Forces and potentials from energy bounds for ¹A₁′, ³A₂″ and ¹A₂″ in He₆¹⁰⁺ (triangular prism, R = 1.25 bohr)

Two electrons move in the continuum around fixed nuclei: a right triangular prism with every edge R has He(1), He(2) and He(3) at its base, and He(4), He(5) and He(6) above them in that order, where R = 1.25. In atomic units Ĥ = h₁ + h₂ + 1/r₁₂, with h = −∇²/2 − 2/r_He(1) − 2/r_He(2) − 2/r_He(3) − 2/r_He(4) − 2/r_He(5) − 2/r_He(6). Energies omit the nuclear repulsion, 9·4/1.25 + 6·4/1.7678 ≈ 42.376. The point group is D3h, with He(1) at (0.72, 0, −0.63) and the others placed by symmetry. In each of the sectors ¹A₁′ (totally symmetric), ³A₂″ (transforming like z) and ¹A₂″, the levels are E₀ ≤ E₁ ≤ …, with each multiplet counted once. What does an enclosure of E₀ prove about the exact state?

Bounds are rounded outwards (lower ones and ρ down, upper ones up), and the factor 2λ + 2c − s is rounded up. Relative widths come from the printed numbers.

Certified lower bounds on the levels of h include −10.656 (1a₁′), −9.099 (1a₂″), −8.679 (1e′), −7.262 (1e″) and −4.886 (2a₂″). Their sums bound the levels of Ĥ, as the repulsion is positive. Bazley's projection, 1/r₁₂ ≥ (Q r₁₂ Q)⁻¹ with Q spanned by the pairs of 24 orbitals, restores part of it:

sector | some low configurations without repulsion | Bazley's E₀ ≥ | Bazley's E₁ ≥
¹A₁′ | (1a₁′)² −21.312, (1a₂″)² −18.198, (1e′)² −17.358 | −20.323 | −17.358
³A₂″ | 1a₁′ 1a₂″ −19.755, 1e′ 1e″ −15.941, 1a₁′ 2a₂″ −15.542 | −19.042 | −15.290
¹A₂″ | 1a₁′ 1a₂″ −19.755, 1e′ 1e″ −15.941, 1a₁′ 2a₂″ −15.542 | −18.693 | −15.017

A normalized ψ of K correlated Gaussians has λ = ⟨Ĥ⟩ and r = (Ĥ − λ)ψ. Even with half its kinetic energy, h is certified to stay above −13.2. So with T the electrons' kinetic energy and any s > 0, Ĥ + c ≥ (T + s)/2 for c = 26.4 + s/2. Given ρ ≤ E₁ and μ ≥ ⟨r|(Ĥ + c)⁻¹|r⟩, the weighted Temple inequality bounds λ − E₀ by ε = μ(ρ + c)/(ρ − λ). Where Bazley's bound on E₀ is closer, ε is the distance to that. The part χ of ψ orthogonal to the exact state lies above ρ and has ⟨χ|Ĥ − E₀|χ⟩ ≤ ε, so ‖χ‖² ≤ b = ε/(ρ − λ) and ⟨χ|T|χ⟩ ≤ τ = 2ε + (2λ + 2c − s)b. By hydrogen's inequality ⟨χ|1/r|χ⟩ ≤ ‖χ‖‖∇χ‖, its 1/r₁₂ is at most √(bτ), and its Σ1/r over both electrons twice that. For an operator A ≥ 0, √⟨A⟩ obeys the triangle inequality, so the exact mean lies between the two values (√⟨ψ|A|ψ⟩ ± √⟨χ|A|χ⟩)², once the larger is divided by 1 − b. Each step is rounded outwards, with μ covering the rounding of λ, and each ± has one more unit in its last digit for the rounding of the root before it.

¹A₁′ has ρ = −17.358, s = 5 and c = 28.9. Some smaller bases give:

K | λ | μ | ε | b | τ | √(T in ψ) ± √τ | exact T
8 | −20.2694 | 0.0210 | 0.0536 | 0.0185 | 0.335 | 1.898 ± 0.580 | [1.7, 6.3]
16 | −20.2767 | 0.00297 | 0.0118 | 0.00405 | 0.0733 | 1.900 ± 0.272 | [2.6, 4.8]
32 | −20.27786 | 0.000478 | 0.00189 | 0.000648 | 0.0118 | 1.900 ± 0.110 | [3.20, 4.05]

At K = 64 (49 s), λ = −20.278020 and μ = 5.54×10⁻⁵. Rounding up, ε = 0.000219, b = 0.000219/2.920020 = 7.50×10⁻⁵, τ = 2·0.000219 + 12.25·7.50×10⁻⁵ = 0.00136 and √(bτ) = 0.000320.

A | mean in ψ | its root ± √(bound in χ) | exact mean | relative width
T | 3.61123 | 1.9003 ± 0.0370 | [3.47, 3.76] | 8.0%
1/r₁₂ | 0.96832 | 0.9840 ± 0.0180 | [0.933, 1.005] | 7.4%
Σ1/r_He(1) | 2.07146 | 1.4393 ± 0.0254 | [1.99, 2.15] | 7.7%

³A₂″ has ρ = −15.29, s = 5 and c = 28.9. Some smaller bases give:

K | λ | μ | ε | b | τ | √(T in ψ) ± √τ | exact T
8 | −19.0152 | 0.0150 | 0.0268 | 0.00720 | 0.160 | 2.240 ± 0.401 | [3.3, 7.1]
16 | −19.0211 | 0.00284 | 0.0104 | 0.00279 | 0.0620 | 2.241 ± 0.250 | [3.9, 6.3]
32 | −19.02222 | 0.000395 | 0.00145 | 0.000389 | 0.00865 | 2.2414 ± 0.0932 | [4.61, 5.46]

At K = 64 (55 s), λ = −19.022362 and μ = 5.90×10⁻⁵. Rounding up, ε = 0.000216, b = 0.000216/3.732362 = 5.79×10⁻⁵, τ = 2·0.000216 + 14.76·5.79×10⁻⁵ = 0.00129 and √(bτ) = 0.000274.

A | mean in ψ | its root ± √(bound in χ) | exact mean | relative width
T | 5.02426 | 2.2415 ± 0.0361 | [4.86, 5.19] | 6.6%
1/r₁₂ | 0.71469 | 0.8454 ± 0.0167 | [0.686, 0.744] | 8.1%
Σ1/r_He(1) | 2.06344 | 1.4365 ± 0.0236 | [1.99, 2.14] | 7.3%

¹A₂″ has ρ = −15.017, s = 5 and c = 28.9. Some smaller bases give:

K | λ | μ | ε | b | τ | √(T in ψ) ± √τ | exact T
8 | −18.5913 | 0.0197 | 0.0766 | 0.0215 | 0.490 | 2.215 ± 0.701 | [2.2, 8.7]
16 | −18.5991 | 0.00373 | 0.0145 | 0.00405 | 0.0923 | 2.216 ± 0.305 | [3.6, 6.4]
32 | −18.60058 | 0.000667 | 0.00259 | 0.000723 | 0.0165 | 2.216 ± 0.130 | [4.3, 5.6]

At K = 64 (49 s), λ = −18.600808 and μ = 9.35×10⁻⁵. Rounding up, ε = 0.000363, b = 0.000363/3.583808 = 0.000102, τ = 2·0.000363 + 15.60·0.000102 = 0.00232 and √(bτ) = 0.000487.

A | mean in ψ | its root ± √(bound in χ) | exact mean | relative width
T | 4.91286 | 2.2165 ± 0.0483 | [4.70, 5.13] | 8.8%
1/r₁₂ | 1.07761 | 1.0381 ± 0.0222 | [1.032, 1.125] | 8.6%
Σ1/r_He(1) | 2.04927 | 1.4315 ± 0.0314 | [1.96, 2.15] | 9.3%

The total energy E is E₀ ∈ [λ − ε, λ] plus the centres' own [42.3764, 42.3765]. The virial theorem gives the force on a uniform stretch, −R dE/dR = E + ⟨T⟩:

state | E | E + ⟨T⟩ | dE/dR | the frame tends to
¹A₁′ | [22.0981, 22.0985] | [25.5681, 25.8585] | [−20.69, −20.45] | expand
³A₂″ | [23.3538, 23.3542] | [28.2138, 28.5442] | [−22.84, −22.57] | expand
¹A₂″ | [23.7752, 23.7757] | [28.4752, 28.9057] | [−23.13, −22.78] | expand

The exact means are ordered (with overlapping ones in braces) as follows.
T: ¹A₁′ < {¹A₂″, ³A₂″}
1/r₁₂: ³A₂″ < ¹A₁′ < ¹A₂″
Σ1/r_He(1): {¹A₂″, ¹A₁′, ³A₂″}